Glauber dynamics of the hard-core gas on the pyrochlore lattice

Every site of the pyrochlore lattice (each site has 6 neighbours) has a particle (●) or none (○). A configuration's weight has a factor 0 per bond with both ends occupied and 1/8 per particle. At rate 1 each site is redrawn given the rest. Bound the generator's least nonzero decay rate Δ, for all large periodic systems whose sides are multiples of 6 cells.

All bounds and ranges are rounded outwards (lower limits down, upper ones up). The percentage width comes from the printed bounds.

Dobrushin's bound. A one-site difference between two coupled copies heals at rate 1. It spreads to a neighbour no faster than its influence, the total variation by which it changes that neighbour's law. So Δ ≥ 1 − Σ influence. Throughout, outside neighbours are treated as independent, even if shared or adjacent, which only adds cases. A site's law, as one neighbour (the partner) changes, with one row for each value of its odds:
other neighbours | odds ●:○ without the partner | P(●) if the partner is ●, ○ | influence
●●●●● | 0:1 | 0, 0 | 0
○○○○○ | 1:8 | 0, 1/9 | 1/9
Here 1 − (6·1/9) gives Δ ≥ 1/3.

Pairs. Minus the generator is a sum H of projectors hₓ = 1 − (conditional average over site x), which commute unless adjacent, so H² ≥ H + Σ{h,h′} over bonds. Also {h,h′} ≥ −c(h + h′), with c the two sites' maximal correlation given the rest. The largest distinct values:
their odds without each other | joint weights | c²
1:8, 1:8 | [[0,1], [1,8]] | 1²/(1·9·1·9) = 1/81
So the largest c equals the largest influence, and this gains nothing on Dobrushin.

Clusters. A semidefinite program shares the products in H² among the bonds and the connected sets of k sites, so that each set's Σb{h,h′} + Σah is ≥ 0 for every boundary. Then Δ ≥ 1 − Σa, summed over the sets that contain a site.
k | shapes | boundary cases | Δ ≥ (each a constant) | Δ ≥ (each a depends on the neighbours) | unknowns in the latter | seconds
2 | 1 | 2 | 0.333 | 0.333 | 1 | 0.01
3 | 2 | 10 | 0.666 | 0.666 | 7 | 0.03
4 | 3 | 26 | 0.777 | 0.777 | 16 | 0.2
5 | 5 | 89 | 0.777 | 0.777 | 42 | 0.8
Without the positive products of non-neighbours, k = 5 gives 0.776.

Upper bound. Δ ≤ ⟨H²⟩/⟨H⟩ for any test function. Take Σεₓuₓ, with u = 1, 0 on ●, ○ and ε having phases in multiples of π/3 whose differences have mean cosine −1/3 (averaging over the pattern's symmetric images gives every such bond that mean). With dₓ = hₓuₓ, the ratio is 1 + 2Σ_bonds Re(ε*ε′)⟨dd′⟩/Σ_sites |ε|²⟨d²⟩. Each average lies between its extremes over all boundary conditions of a surrounding patch:
patch | ⟨d²⟩ | ⟨dd′⟩ | Δ ≤
10 sites (0.02 s) | 0.0551 to 0.0914 | 0.00456 to 0.00988 | 0.901
14 sites (0.04 s) | 0.0551 to 0.0851 | 0.00456 to 0.00921 | 0.893
20 sites (0.5 s) | 0.0551 to 0.0735 | 0.00456 to 0.00797 | 0.876
Per cell, the last is 1 + (−8·0.00456)/(4·0.0735). So 0.777 ≤ Δ ≤ 0.876, a width of 11% of the upper bound.